Is there a bond in the 3dδg state of Be₂⁷⁺?

An electron in ℝ³ has H = −½Δ − 4/r_A − 4/r_B in atomic units, with A and B fixed R apart. In ξ = (r_A+r_B)/R and η = (r_B−r_A)/R, the level that becomes 3d in the united atom, 3dδg, has axial angular momentum m = 2, no node in ξ and no node in η. With its energy E(R), does W = E + 16/R have a well, or dip under its limit at infinite R?

Bounds are rounded outwards (lower ones down, upper ones up), with R²E rounded down and distances after "good to" up. The percentage and the limit on t come from the printed numbers, and are rounded down.

At large R, 3dδg becomes the symmetric pair of n = 3 parabolic states with n₁ = 0, n₂ = 0, at −8/9. There W ≈ −8/9 + 12/R + 9/R³ (uncertified), which repels at long range through the charges 4 and 3 of the fragments.

With E = −2p²/R², 2r_Ar_B(H−E) is the sum of X = −∂(ξ²−1)∂ + 4/(ξ²−1) + p²(ξ²−1) − 8Rξ on ξ > 1 and Y = −∂(1−η²)∂ + 4/(1−η²) + p²(1−η²) on |η| < 1. X's lowest eigenvalue α and Y's lowest β grow with p and cancel at the level, so 3dδg lies above a trial energy exactly when α + β > 0 there. On Laguerre and Legendre series, X and Y are diagonal plus a sum of squares. Dropping the squares beyond a cut gives exact floors under α and β, and zeroing the coefficients beyond it gives ceilings. At R = 34, cuts at N Laguerre and L Legendre terms of the right parity give:
N | L | W ≥ | W ≤ | above −8/9?
2 | 3 | −2.304 | −0.256 | undecided
2 | 4 | −1.778 | −0.389 | undecided
2 | 5 | −1.229 | −0.476 | undecided
2 | 6 | −0.766 | −0.518 | yes
2 | 7 | −0.568 | −0.532 | yes
2 | 8 | −0.540 | −0.535 | yes

By the virial theorem the product RE falls as R grows, with slope −⟨−½Δ⟩. So a floor under E at R keeps W ≥ −8/9 inwards as far as (RE + 16)/(−8/9). From R = 60:
E(60) ≥ −0.956, so RW ≥ 60×(−0.956) + 16 = −41.36, good to 47.
E(47) ≥ −0.974, so RW ≥ 47×(−0.974) + 16 = −29.778, good to 34.
E(34) ≥ −1.01, so RW ≥ 34×(−1.01) + 16 = −18.34, good to 21.
E(21) ≥ −1.08, so RW ≥ 21×(−1.08) + 16 = −6.68, good to 8.
E(8) ≥ −1.39, so RW ≥ 8×(−1.39) + 16 = 4.88, which isn't negative.
These 5 steps (30 ms) prove W ≥ −8/9 for all R ≤ 60. They exclude neither a well above −8/9 nor one beyond 60. The 12/R alone would allow steps of 12/(8/9) ≈ 13.5; the first is 13, and the shortest but the last 13.

As the lowest level of its symmetry, 3dδg also has a concave R²E, since in lengths scaled by R it is the minimum of expectation values that are linear in R. So its chords are floors, and 3 of them (with coefficients shown rounded) do the same work:
0 to 10: R²E from 0 to −128.48, so W ≥ 3.152/R ≥ 0.3152
10 to 30: R²E from −128.48 to −919.75, so W ≥ 267.155/R² − 23.5635/R ≥ −0.5196
30 to 60: R²E from −919.75 to −3439.87, so W ≥ 1600.37/R² − 68.004/R ≥ −0.7225

At R = 34, E ≤ −1.0063 lies at least 0.117 under −8/9, which is at least 24.8% of the repulsion 16/34. Multiplying both charges by t and dividing R by t multiplies E by t² and the repulsion by t³, so 3dδg would dip under its limit for t < 0.248.